Sharing out the kinetic energy in He₂H₃⁶⁺ as a piece of the face-centred cubic lattice

Nuclei 1–5, of charges 1, 2, 2, 1, 1, are fixed at (0,1,0), (1,0,0), (1,2,0), (2,1,0) and (3,1,1), in units of 0.8/√2. An electron in ℝ³, at distances r₁, …, r₅ from them, has H = −½Δ − 1/r₁ − 2/r₂ − 2/r₃ − 1/r₄ − 1/r₅ in atomic units. How well do fragments of fewer than 5 nuclei bound its ground energy E from below?

Bounds are rounded outwards (lower ones down, upper ones up). Gaps, and the percentages of them closed, come from the printed bounds.

The point group Cs makes the sites within {2,3} equivalent. The distances are
site | to 1 | to 2 | to 3 | to 4 | to 5
1 | 0 | 0.8 | 0.8 | 1.13 | 1.79
2 | 0.8 | 0 | 1.13 | 0.8 | 1.39
4 | 1.13 | 0.8 | 0.8 | 0 | 0.8
5 | 1.79 | 1.39 | 1.39 | 0.8 | 0

If H is an average of Hamiltonians with charges on fewer sites, E is at least the average of their ground energies, since H's ground state is a trial state for each of these fragments. If each fragment's weight is shared among its images under Cs, it's enough to match the total charges 1 on {1}, 4 on {2,3}, 1 on {4} and 1 on {5}. Single atoms do best with charge 7 each and the weights 1/7, 4/7, 1/7 and 1/7, which gives E ≥ −24.5. For more sites, a search with linear programs picks weights, and charges in steps of 0.5. Pairs are certified in spheroidal coordinates, larger fragments by Birman–Schwinger.

With nearest-neighbour pairs:
−½Δ − 2/r₁ − 5/r₂ (sites 0.8 apart) ≥ −15.05, weight 1/2
−½Δ − 5/r₂ − 2/r₄ (sites 0.8 apart) ≥ −15.05, weight 3/10
−½Δ − 2/r₄ − 5/r₅ (sites 0.8 apart) ≥ −15.05, weight 1/5
The charges add up: (1/2)(2) = 1 on {1}; (1/2)(5) + (3/10)(5) = 4 on {2,3}; (3/10)(2) + (1/5)(2) = 1 on {4}; (1/5)(5) = 1 on {5}. So E ≥ −(1/2)(15.05) − (3/10)(15.05) − (1/5)(15.05) ≥ −15.05.

With all pairs:
−½Δ − 3.5/r₁ − 3.5/r₄ (sites 1.13 apart) ≥ −9.80, weight 2/7
−½Δ − 3.5/r₂ − 3.5/r₃ (sites 1.13 apart) ≥ −9.80, weight 3/7
−½Δ − 3.5/r₂ − 3.5/r₅ (sites 1.39 apart) ≥ −8.99, weight 2/7
The charges add up: (2/7)(3.5) = 1 on {1}; (3/7)(7) + (2/7)(3.5) = 4 on {2,3}; (2/7)(3.5) = 1 on {4}; (2/7)(3.5) = 1 on {5}. So E ≥ −(2/7)(9.80) − (3/7)(9.80) − (2/7)(8.99) ≥ −9.57.

With triples:
−½Δ − 1.5/r₁ − 2.5/r₂ − 2.5/r₃ (sites 0.8, 0.8, 1.13 apart) ≥ −8.10, weight 2/13
−½Δ − 2.5/r₁ − 1.5/r₂ − 2.5/r₄ (sites 0.8, 1.13, 0.8 apart) ≥ −8.10, weight 4/13
−½Δ − 2.5/r₂ − 2.5/r₃ − 1.5/r₄ (sites 1.13, 0.8, 0.8 apart) ≥ −8.10, weight 2/13
−½Δ − 2.5/r₂ − 2.5/r₃ − 2.5/r₅ (sites 1.13, 1.39, 1.39 apart) ≥ −7.93, weight 4/13
−½Δ − 3/r₂ − 3/r₃ − 3/r₅ ≥ −10.16, weight 1/13
The charges add up: (2/13)(1.5) + (4/13)(2.5) = 1 on {1}; (2/13)(5) + (4/13)(1.5) + (2/13)(5) + (4/13)(5) + (1/13)(6) = 4 on {2,3}; (4/13)(2.5) + (2/13)(1.5) = 1 on {4}; (4/13)(2.5) + (1/13)(3) = 1 on {5}. So E ≥ −(2/13)(8.10) − (4/13)(8.10) − (2/13)(8.10) − (4/13)(7.93) − (1/13)(10.16) ≥ −8.21.

With quadruples:
−½Δ − 1.5/r₁ − 2/r₂ − 2/r₃ − 2/r₄ (sites 0.8, 0.8, 1.13, 1.13, 0.8, 0.8 apart) ≥ −9.27, weight 2/5
−½Δ − 1/r₁ − 2/r₂ − 2/r₃ − 2/r₅ (sites 0.8, 0.8, 1.79, 1.13, 1.39, 1.39 apart) ≥ −7.11, weight 2/5
−½Δ − 2/r₂ − 2/r₃ − 1/r₄ − 1/r₅ (sites 1.13, 0.8, 1.39, 0.8, 1.39, 0.8 apart) ≥ −6.46, weight 1/5
The charges add up: (2/5)(1.5) + (2/5)(1) = 1 on {1}; (2/5)(4) + (2/5)(4) + (1/5)(4) = 4 on {2,3}; (2/5)(2) + (1/5)(1) = 1 on {4}; (2/5)(2) + (1/5)(1) = 1 on {5}. So E ≥ −(2/5)(9.27) − (2/5)(7.11) − (1/5)(6.46) ≥ −7.85.

All 5 nuclei together, with 10 Sturmian shells each, give −7.736 ≤ E ≤ −7.719 in 1.0 s. Gaps are measured from −7.719.
fragments | site sets tried | lower | gap/(−E) | previous gap closed | added time
atoms | 4 | −24.5 | 217% | – | –
nearest-neighbour pairs | 3 | −15.05 | 95% | 56% | 0.2 s
all pairs | 7 | −9.57 | 24% | 75% | 0.2 s
triples | 7 | −8.21 | 6.4% | 73% | 10 s
quadruples | 4 | −7.85 | 1.7% | 73% | 12 s

By weight, the chosen pairs are 1.20 apart, against 1.08 over all 10 pairs. Searching again without one pair and its equivalents takes −9.57 to −11.45 for {2,3}, −9.85 for {1,4} and −9.83 for {2,5}. The pair bound lets each fragment choose its own state, with these uncertified moments:
state | ⟨−½Δ⟩ | ⟨1/r⟩ at 1 | ⟨1/r⟩ at 2,3 | ⟨1/r⟩ at 4 | ⟨1/r⟩ at 5
{1,4}, charges 3.5, 3.5 | 5.37 | 2.17 | – | 2.17 | –
{2,3}, charges 3.5, 3.5 | 5.37 | – | 2.17 | – | –
{2,5}, charges 3.5, 3.5 | 5.39 | – | 2.05 | – | 2.05
all 5 | 2.6 | 1.40 | 1.64 | 1.55 | 0.829
On average they pay 5.38 of kinetic energy for 15.0 of attraction, where the real state pays 2.6 for 10.3.

The nuclei repel by at least 19.11, so the −15.05 from nearest-neighbour pairs, unlike the atoms' bound, puts this geometry above −2, the energy of He⁺ and 4 distant bare nuclei.